Stability against breakup of charges (+3, −1, −1, −2) of masses (10, 2, 2, 1) in a plane

Four point charges move in a continuous plane, with H = Σ pᵢ²/2mᵢ + Σᵢ<ⱼ qᵢqⱼ/rᵢⱼ and ħ = 1. Particles 1 to 4 have charges +3, −1, −1, −2 and masses 10, 2, 2, 1. E is the bottom of the spectrum, at zero total momentum, with identical particles symmetric in space. Labels such as 12 name groups of particles. Is there a bound state, and by how much?

All bounds are rounded outwards (lower ones down, upper ones up), with T and the required −V rounded up. Percentages come from the printed numbers and, except the first trial function's, are rounded down.

By the HVZ theorem the continuum starts at the lowest breakup into two fragments. A trial energy proves binding only against lower bounds on those. A fragment with no attraction counts as 0, and a pair with attraction −g/r and ν = 1/mᵢ + 1/mⱼ has −2g²/ν. Triples are bounded below by a verified local energy (Barta) or by their pairs. Upper bounds come from Gaussians or from their own breakups. Rounded outwards:
12, 13: g = 3, ν = 0.6, energy −30
14: g = 6, ν = 1.1, energy [−65.455, −65.454]
123: [−49.302, −49.183], at least 63% below its pair 12
124, 134: [−74.358, −74.077], at least 13% below its pair 14

The breakups, up to symmetry, are:
fragments | their charges | energy
124 + 3 | 0, −1 | [−74.358, −74.077]
14 + 23 | +1, −2 | [−65.455, −65.454]
123 + 4 | +1, −2 | [−49.302, −49.183]
12 + 34 | +2, −3 | −30
234 + 1 | −4, +3 | 0
The lowest is 124 + 3.

A first trial function is exp(−Σ aᵢⱼrᵢⱼ²), with a₁₂ = a₁₃ = 3.0, a₁₄ = 46 and the rest zero. Its kinetic energy is Σaν ≈ (2 × 3.0 × 0.6 + 46 × 1.1) ≈ 54.2. Each ⟨1/r⟩ is √(2π/Ω), where Ω is the pair's resistance in a network of conductances aᵢⱼ: Ω₁₂ = Ω₁₃ = 0.3333, Ω₁₄ = 0.02174, Ω₂₃ = 0.6667, Ω₂₄ = Ω₃₄ = 0.3551. The potential energy is −6 × 4.342 − 6 × 17.00 + 3.070 + 4 × 4.206 ≈ −108.2. The total, about −54.0, is 27% short of −74.358.

Sums of such Gaussians, symmetrized and with every aᵢⱼ locally optimized as a random search adds terms, under a growing cap on their widths, give in ball arithmetic the upper bounds U. Margins are relative, and rounded down.
Gaussians | U | margin below −74.358 | below −74.077 (no proof) | seconds
1 | −55.5 | −25.4% | −25.1% | 0.04
3 | −70.4 | −5.33% | −4.97% | 0.1
8 | −75.0 | 0.863% | 1.24% | 0.5
20 | −76.193 | 2.46% | 2.85% | 1.7
60 | −76.444 | 2.80% | 3.19% | 4.3
200 | −76.465 | 2.83% | 3.22% | 18

U first passes −74.358 with eight Gaussians. The system is bound, by at least 2.10. A separate splitting of H into triples gives E ≥ −78.70, so the binding energy is at most 4.63.

In the last trial state (⟨1/r⟩ is rounded so as to raise the energy, and ⟨r⟩ is uncertified):
pairs | qᵢqⱼ | ⟨1/r⟩ | ⟨r⟩ | ⟨r⟩ of the pair alone
12, 13 | −3 | 11.970 | 0.210 | 0.100
14 | −6 | 19.337 | 0.109 | 0.0917
23 | +1 | 5.6282 | 0.324 | –
24, 34 | +2 | 7.3226 | 0.252 | –
Its potential energy is thus V ≤ −152.92, and its kinetic energy is found to be T ≤ 88.746/m₁ + 19.879/m₂ + 19.879/m₃ + 47.713/m₄. For other masses the same state, best dilated, gives E ≤ −V²/(4T). That proves binding if it's below each breakup whose fragments don't have opposite charges, since a 1/r tail binds any that do. For a fragment of three or more, lighter particles keep the lower bound, and ones f times as heavy at worst multiply it by f. For example:
change | T | E ≤ | those breakups ≥ | verdict
m₁ × 0.97 | 76.742 | −76.17 | −74.36 (124 + 3) | bound
m₁ × 1.03 | 76.209 | −76.71 | −76.59 (124 + 3) | bound
m₂ × 0.97 | 76.775 | −76.14 | −74.36 (124 + 3) | bound
m₂ × 1.03 | 76.178 | −76.74 | −76.59 (124 + 3) | bound
m₄ × 0.97 | 77.943 | −75.00 | −74.36 (124 + 3) | bound
m₄ × 1.03 | 75.077 | −77.86 | −76.59 (124 + 3) | bound
m₂ and m₃ × 0.97 | 77.082 | −75.84 | −74.36 (124 + 3) | bound
m₂ and m₃ × 1.03 | 75.888 | −77.03 | −76.59 (124 + 3) | bound
At the original masses it's enough that −V ≥ 150.82 > √(4 × 76.467 × 74.358). The repulsions add up to at most 34.92 and can only raise thresholds, so they could all be 6.0% stronger.